Local energies for the transverse-field Ising model on an octahedron

The bonds ⟨ij⟩ are 1–2, 1–3, 1–4, 1–5, 2–3, 2–4, 2–6, 3–5, 3–6, 4–5, 4–6, 5–6. With Pauli matrices, H = Σ J ZᵢZⱼ − Σ h Xᵢ. Enclose the lowest eigenvalue E₀ for
  (a) J = 1; h = 1
  (b) J = 2; h = 3
  (c) J = −1; h = 4

Bounds are rounded outwards (lower ones down, upper ones up). Percentages come from the rounded numbers as printed.

(a) No off-diagonal element is positive, so by Perron–Frobenius some ground state is nonnegative and has every symmetry. Up to the site permutations (1 2 3 6 5 4), (1 6) and (1 2 6 5), and flipping all spins, the amplitudes (with their weights) are ψ₁ on ↑↑↑↑↑↑ (2), ψ₂ on ↓↑↑↑↑↑ (12), ψ₃ on ↓↓↑↑↑↑ (24), ψ₄ on ↓↑↑↑↑↓ (6), ψ₅ on ↓↓↓↑↑↑ (8), ψ₆ on ↓↓↑↑↓↑ (12). The weight w counts the configurations that share an amplitude. H is symmetric for the squared norm Σ wψ², and ⟨H⟩ = Σ wψ(Hψ)/Σ wψ². On the amplitudes, H acts as
  (Hψ)₁ = 12ψ₁ − 6ψ₂
  (Hψ)₂ = −ψ₁ + 4ψ₂ − 4ψ₃ − ψ₄
  (Hψ)₃ = −2ψ₂ − 2ψ₅ − 2ψ₆
  (Hψ)₄ = −2ψ₂ − 4ψ₄ − 4ψ₆
  (Hψ)₅ = −6ψ₃
  (Hψ)₆ = −4ψ₃ − 2ψ₄ − 4ψ₆
The row sums are 6, −2, −6, −10, −6, −10, so E₀ ≥ −10 (Gershgorin).

For any positive ψ, the lowest level is a weighted average of the entry-by-entry ratios Hψ/ψ, as the overlap of ψ with that nonnegative ground state shows. So the least ratio is a lower bound (Barta), while ⟨H⟩ is an upper bound. ψ = (1, 2, 2, 5, 2, 4) gives Hψ = (0, −6, −16, −40, −12, −34), with ratios 0, −3, −8, −8, −6, −8.5. The least gives E₀ ≥ −17/2 = −8.5, and ⟨H⟩ = (−144 − 768 − 1200 − 192 − 1632)/(2 + 48 + 96 + 150 + 32 + 192) = −492/65 ≤ −7.5692.

ψ = (1, 2, 3, 8, 3, 7) gives Hψ = (0, −13, −24, −64, −18, −56), with ratios 0, −6.5, −8, −8, −6, −8. The least gives E₀ ≥ −8, and ⟨H⟩ = (−312 − 1728 − 3072 − 432 − 4704)/(2 + 48 + 216 + 384 + 72 + 588) = −5124/655 ≤ −7.8229.

ψ = (6, 17, 28, 82, 22, 71) gives Hψ = (−30, −132, −220, −646, −168, −560), with ratios of about −5, −7.76, −7.86, −7.88, −7.64, −7.89. The least gives E₀ ≥ −560/71 ≥ −7.8874, and ⟨H⟩ = (−360 − 26928 − 147840 − 317832 − 29568 − 477120)/(72 + 3468 + 18816 + 40344 + 3872 + 60492) ≤ −7.8672.

Hence −7.8874 ≤ E₀ ≤ −7.8672, a gap of 0.52% of the trial energy's depth below the best unsymmetrized configuration (at −4). Numerically (uncertified) E₀ ≈ −7.8679, so the lower bound has 97% of the slack.

(b) Now
  (Hψ)₁ = 24ψ₁ − 18ψ₂
  (Hψ)₂ = −3ψ₁ + 8ψ₂ − 12ψ₃ − 3ψ₄
  (Hψ)₃ = −6ψ₂ − 6ψ₅ − 6ψ₆
  (Hψ)₄ = −6ψ₂ − 8ψ₄ − 12ψ₆
  (Hψ)₅ = −18ψ₃
  (Hψ)₆ = −12ψ₃ − 6ψ₄ − 8ψ₆
The row sums are 6, −10, −18, −26, −18, −26, so E₀ ≥ −26.

ψ = (1, 2, 3, 6, 3, 6) gives Hψ = (−12, −41, −66, −132, −54, −120), with ratios −12, −20.5, −22, −22, −18, −20. The least gives E₀ ≥ −22, and ⟨H⟩ = (−24 − 984 − 4752 − 4752 − 1296 − 8640)/(2 + 48 + 216 + 216 + 72 + 432) ≤ −20.7383.

ψ = (3, 6, 9, 19, 8, 17) gives Hψ = (−36, −126, −186, −392, −162, −358), with ratios of about −12, −21, −20.67, −20.63, −20.25, −21.06. The least gives E₀ ≥ −358/17 ≥ −21.0589, and ⟨H⟩ = (−216 − 9072 − 40176 − 44688 − 10368 − 73032)/(18 + 432 + 1944 + 2166 + 512 + 3468) ≤ −20.7906.

ψ = (11, 25, 37, 78, 32, 71) gives Hψ = (−186, −511, −768, −1626, −666, −1480), with ratios of about −16.91, −20.44, −20.76, −20.85, −20.81, −20.85. The least gives E₀ ≥ −271/13 ≥ −20.8462, and ⟨H⟩ = (−4092 − 153300 − 681984 − 760968 − 170496 − 1260960)/(242 + 7500 + 32856 + 36504 + 8192 + 60492) ≤ −20.7962.

Hence −20.8462 ≤ E₀ ≤ −20.7962, a gap of 0.39% of the trial energy's depth below the best unsymmetrized configuration (at −8). Numerically E₀ ≈ −20.7974, so the lower bound has 98% of the slack.

(c) Now
  (Hψ)₁ = −12ψ₁ − 24ψ₂
  (Hψ)₂ = −4ψ₁ − 4ψ₂ − 16ψ₃ − 4ψ₄
  (Hψ)₃ = −8ψ₂ − 8ψ₅ − 8ψ₆
  (Hψ)₄ = −8ψ₂ + 4ψ₄ − 16ψ₆
  (Hψ)₅ = −24ψ₃
  (Hψ)₆ = −16ψ₃ − 8ψ₄ + 4ψ₆
The row sums are −36, −28, −24, −20, −24, −20, so E₀ ≥ −36.

ψ = (5, 3, 2, 2, 2, 2) gives Hψ = (−132, −72, −56, −48, −48, −40), with ratios −26.4, −24, −28, −24, −24, −20. The least gives E₀ ≥ −28, and ⟨H⟩ = (−1320 − 2592 − 2688 − 576 − 768 − 960)/(50 + 108 + 96 + 24 + 32 + 48) = −4452/179 ≤ −24.8715.

ψ = (14, 8, 6, 5, 6, 5) gives Hψ = (−360, −204, −152, −124, −144, −116), with ratios of about −25.71, −25.5, −25.33, −24.8, −24, −23.2. The least gives E₀ ≥ −180/7 ≥ −25.7143, and ⟨H⟩ = (−10080 − 19584 − 21888 − 3720 − 6912 − 6960)/(392 + 768 + 864 + 150 + 288 + 300) ≤ −25.0340.

ψ = (57, 31, 22, 18, 21, 17) gives Hψ = (−1428, −776, −552, −448, −528, −428), with ratios of about −25.05, −25.03, −25.09, −24.89, −25.14, −25.18. The least gives E₀ ≥ −428/17 ≥ −25.1765, and ⟨H⟩ = (−162792 − 288672 − 291456 − 48384 − 88704 − 87312)/(6498 + 11532 + 11616 + 1944 + 3528 + 3468) ≤ −25.0691.

Hence −25.1765 ≤ E₀ ≤ −25.0691, a gap of 0.82% of the trial energy's depth below the best unsymmetrized configuration (at −12). Numerically E₀ ≈ −25.0694, so the lower bound has over 99% of the slack.